The Ising ferromagnet in a field on the bilayer kagome lattice, from its Lee–Yang zeros

The infinite bilayer kagome lattice has sites A to F in each cell (r₁,r₂). The bonds are A–B, A–C, A–C(−1,0), A–E, A–E(0,−1), B–D, B–D(−1,0), B–F, B–F(0,−1), C–D, C–E, C–E(1,−1), D–F, D–F(1,−1), E–F and their translates, where a bare letter means cell 0. Relative to all spins up, each bond of unlike spins has weight u = e^(−2βJ) = 2/3, and each down spin z = e^(−2βh) = 1/3. Bound p = lim (ln Z)/N per site.

Bounds are rounded outwards (lower ones down, upper ones up), and the table's gaps come from the printed numbers.

By Lee and Yang all zeros lie at z = e^(iθ), so p is the mean of g(x) = ½ ln(4/9 + (1/3)x) over x = 2 − 2cos θ in [0, 4], and g's derivatives alternate in sign. The cluster expansion p = Σ bₖzᵏ gives cₖ = ⟨cos kθ⟩ = −k bₖ, and then ⟨x⟩ = 2 − 2c₁, ⟨x²⟩ = 6 − 8c₁ + 2c₂, and so on.

A cell has six sites of coordination 5, 15 bonds, four triangles and six four-rings. Expanding the density of down spins on Weitz's tree of self-avoiding walks gives:
b₁ = u⁵, so c₁ = −32/243
b₂ = (5/2)u⁸ − 3u¹⁰, so c₂ ≈ −0.09104
b₃ = (2/3)u⁹ + 8u¹¹ − 23u¹³ + (44/3)u¹⁵, so c₃ ≈ −0.07543
b₄ = 7u¹² + 18u¹⁴ − (549/4)u¹⁶ + 200u¹⁸ − 88u²⁰, so c₄ ≈ −0.06208
b₅ = 3u¹³ + 44u¹⁵ − 46u¹⁷ − 632u¹⁹ + 1792u²¹ − 1752u²³ + (2956/5)u²⁵, so c₅ ≈ −0.05344
b₆ = (1/3)u¹² + 42u¹⁶ + 163u¹⁸ − 931u²⁰ − 1615u²² + (24411/2)u²⁴ − 21168u²⁶ + 15572u²⁸ − 4269u³⁰, so c₆ ≈ −0.04565
The next cₖ are about −0.0369, −0.0296, −0.0219.

For k = 0, 1, …, the moments mₖ = ⟨xᵏ⟩ begin 1, 550/243, 135250/19683, then about 23.0090, 80.7333, 291.113. The means of (4 − x)xᵏ begin 422/243, 42950/19683, then about 4.47668, 11.3025, 31.8207. These means, and the rules and series below, use the unrounded cₖ.

A Gauss, Radau or Lobatto rule replaces the spectrum by a few weighted nodes with the same moments up to order K, fixing none, one or both ends of x's range as nodes. The others are the roots of a polynomial that is orthogonal under the weight which vanishes at those ends. The rule integrates a Hermite interpolant of g, whose remainder has one sign, so rules with a node at 0 give lower bounds and the others upper bounds.
K = 1: Lobatto gives (211/486) g(0) + (275/486) g(4) ≈ −0.1760 + 0.1628, so p ≥ −0.014.
   Gauss gives g(550/243), so p ≤ 0.091.
K = 2: Radau gives (413/1623) g(0) + 0.7455 g(2705/891) ≈ −0.10318 + 0.14015, so p ≥ 0.036.
   Radau gives 0.6330 g(1.257) + 0.3670 g(4) ≈ −0.0465 + 0.1056, so p ≤ 0.060.
K = 3: Lobatto gives 0.1683 g(0) + 0.54588 g(2.0516) + 0.28586 g(4) ≈ −0.0682 + 0.0329 + 0.0822, so p ≥ 0.0469.
   Gauss, from the roots of x² − 4.26433x + 2.78037, gives 0.4506 g(0.8033) + 0.54937 g(3.4610) ≈ −0.07646 + 0.12878, so p ≤ 0.0524.
K = 4: Radau, from the roots of x² − 5.0653x + 5.2122, gives 0.11872 g(0) + 0.42632 g(1.4362) + 0.4550 g(3.629) ≈ −0.04814 − 0.01704 + 0.11449, so p ≥ 0.0493.
   Radau, from the roots of x² − 3.27260x + 1.53425, gives 0.34278 g(0.56708) + 0.43252 g(2.7055) + 0.22470 g(4) ≈ −0.0782 + 0.0643 + 0.0646, so p ≤ 0.0507.

Gaps are relative to the last row's midpoint, p ≈ 0.0501.
K | p ≥ | p ≤ | gap/p
5 | 0.04990 | 0.05029 | 0.78%
6 | 0.05007 | 0.05018 | 0.22%
7 | 0.050116 | 0.050147 | 0.062%
8 | 0.0501288 | 0.0501376 | 0.018%
9 | 0.0501325 | 0.0501352 | 0.0054%
These rules and 9 exact moments took 1 s. Up to K = 1 the lower rules don't beat the trivial p ≥ 0. The cluster expansion begins with about 0.04390 + 0.005058 + 0.0009313 + 0.0001916 ≈ 0.05008. Over a range of z, K = 8 gives:
z | p ≥ | p ≤
1/10 | 0.013650 | 0.013651
1/4 | 0.036232 | 0.036234
1/3 | 0.050128 | 0.050138
1/2 | 0.08166 | 0.08196
3/4 | 0.1387 | 0.1473
9/10 | 0.166 | 0.205

The magnetization is M = ⟨(8/9)/(4/9 + (1/3)x)⟩. That function's derivatives have the opposite signs, so the K = 9 rules swap sides and give 0.884226 ≤ M ≤ 0.884276. Using only |cₖ| ≤ 1 beyond order 9 would leave a gap of 4.9×10⁻⁶ in p, 1.8 times the one in the row K = 9.